Contact forces on a line: energy bounds for AAABBB with masses 1 : 6

Particles on a continuous line, at zero total momentum, have H = Σpᵢ²/2mᵢ − Σgᵢⱼ δ(xᵢ − xⱼ), with ħ = 1, masses m_A = 1 and m_B = 6, and couplings g_AA = 1, g_AB = 1 and g_BB = 1. Like particles are bosons. Bound the bottom E of the spectrum of AAABBB, and test its stability.

Bounds given as decimals are rounded outwards (lower ones down, upper ones up), and decimal values of ε down. Percentages come from the printed numbers.

Pairs. If the kinetic energy is shared out as Σaᵢⱼpᵢⱼ², with pᵢⱼ conjugate to xᵢ − xⱼ, each attractive pair contributes at least −g²/4a. With μ the reduced mass, the naive a = 1/(10μ) drops the pairs' overall motion, and Hall and Post's a = (mᵢ + mⱼ)/(2μΣm) does not. Their optimized version also mixes spectators' momenta into each pᵢⱼ (particles are numbered alphabetically). Percentages are gaps to the best upper bound, relative to its size.
The attractive pairs AA, AB and BB get a = (1/5, 7/60, 1/30) and E ≥ 3 × (−5/4) + 9 × (−15/7) + 3 × (−15/2) = −1275/28 (129%), or a = (2/21, 7/36, 2/21) and E ≥ 3 × (−21/8) + 9 × (−9/7) + 3 × (−21/8) = −765/28 (38%). With p₁₂ = (p₁ − p₂)/2, p₁₄ = (p₁ − p₄)/2 − (5/16)(p₂ + p₃) − (11/32)(p₅ + p₆) and p₄₅ = (p₄ − p₅)/2, the shares can be a = (0.21184, 0.17224, 0.094290), rounded down, and E ≥ −24.56 (24%).

Orderings. Cut space into the orderings of the particles, and split each contact's g into shares y and y′ for the two orderings that meet there. In one ordering, give the particles numbers u that step up by y from left to right. Completing the squares |∂ᵢΨ + 2mᵢuᵢΨ|², with Σmu shifted to 0, absorbs those shares and leaves the energy ε = −2[Σmu² − (Σmu)²/Σm], so E ≥ min ε. One choice is y = g/2. Another is Barta's, 2mᵢuᵢ = −∂ᵢ ln ψ for ψ = exp(−Σκᵢⱼ|xᵢ − xⱼ|) with κ = μg, and then ε is ψ's local energy. Mirror images are counted together.
Here κ = 1/2 (AA), 6/7 (AB) and 3 (BB).
ordering | ε for y = g/2 | 2mu from ψ | its ε
AAABBB | −130/7 | −25/7, −18/7, −11/7, −24/7, 18/7, 60/7 | −130/7
AABABB | −70/3 | −25/7, −18/7, −36/7, 1/7, 18/7, 60/7 | −130/7
AABBAB | −460/21 | −25/7, −18/7, −36/7, 6/7, 13/7, 60/7 | −970/49
AABBBA | −100/7 | −25/7, −18/7, −36/7, 6/7, 48/7, 25/7 | −1090/49
ABAABB | −670/21 | −25/7, −48/7, −6/7, 1/7, 18/7, 60/7 | −850/49
ABABAB | −205/7 | −25/7, −48/7, −6/7, 6/7, 13/7, 60/7 | −130/7
ABABBA | −430/21 | −25/7, −48/7, −6/7, 6/7, 48/7, 25/7 | −1030/49
ABBAAB | −640/21 | −25/7, −48/7, −6/7, 6/7, 13/7, 60/7 | −130/7
BAAABB | −310/7 | −60/7, −13/7, −6/7, 1/7, 18/7, 60/7 | −730/49
BAABAB | −850/21 | −60/7, −13/7, −6/7, 6/7, 13/7, 60/7 | −790/49
Halving is limited by BAAABB, where u = (0, 1/2, 1, 3/2, 2, 5/2) and E ≥ −2[65 − 30²/21] = −310/7 (123%). Barta's choice is limited by AABBBA, and gives E ≥ −1090/49 (12%).

Best shares. Maximizing min ε, with y + y′ ≥ g at each contact, is a convex problem, whose solution is rounded here. The last column compares its multipliers with the orderings' probabilities in the best one-term trial state shown below, each rounded so that they add up to 1.
ordering | y | ε | probability
AAABBB | 0.5, 0.5, 0.585, 0.5, 0.5 | −19.93 | 0.135 / 0.147
AABABB | 0.5, 0.832, 0.415, 0.3, 0.5 | −19.93 | 0.093 / 0.100
AABBAB | 0.5, 0.818, 0.5, 0.7, 0.007 | −19.93 | 0.104 / 0.107
AABBBA | 0.5, 0.787, 0.5, 0.5, 0.993 | −19.92 | 0.303 / 0.258
ABAABB | 1.074, 0.168, 0.5, 0.271, 0.5 | −19.94 | 0.050 / 0.059
ABABAB | 1.06, 0.182, 0.536, 0.729, −0.02 | −19.93 | 0.057 / 0.063
ABABBA | 1.032, 0.213, 0.5, 0.5, 1.02 | −19.93 | 0.166 / 0.152
ABBAAB | 1.048, 0.5, 0.464, 0.5, −0.032 | −19.93 | 0.056 / 0.063
BAAABB | −0.074, 0.5, 0.5, 0.24, 0.5 | −19.93 | 0.017 / 0.025
BAABAB | −0.06, 0.5, 0.5, 0.76, −0.048 | −19.92 | 0.019 / 0.026
So E ≥ −19.94, and with six decimals in y, E ≥ −19.924 (0.28%, 0.1 s).

Upper bounds. The state exp(−Σ c × gap between neighbours) is continuous if each rate c depends only on the two groups that the gap separates, and an ordering then has weight Π1/c, as does its mirror image.
Barta's ψ has c = 25/7 (A|AABBB), 60/7 (B|AAABB), 43/7 (AA|ABBB), 73/7 (AB|AABB), 78/7 (BB|AAAB), 54/7 (AAA|BBB) and 79/7 (AAB|ABB), and the weighted mean of its ε gives E ≤ −19.79. A sum of six such terms gives −19.868 (2.7 s).

Result. The same method bounds the fragments, whose energies are the break-up thresholds. For the whole cluster, −19.924 ≤ E ≤ −19.868. The thresholds obey E(AABBB) ≥ −13.730, E(ABBB) + E(AA) ≥ −9.421, E(AAABB) ≥ −9.227 and E(BBB) + E(AAA) ≥ −7.000, and the rest are no lower than the last, so AAABBB is stable by at least 6.1.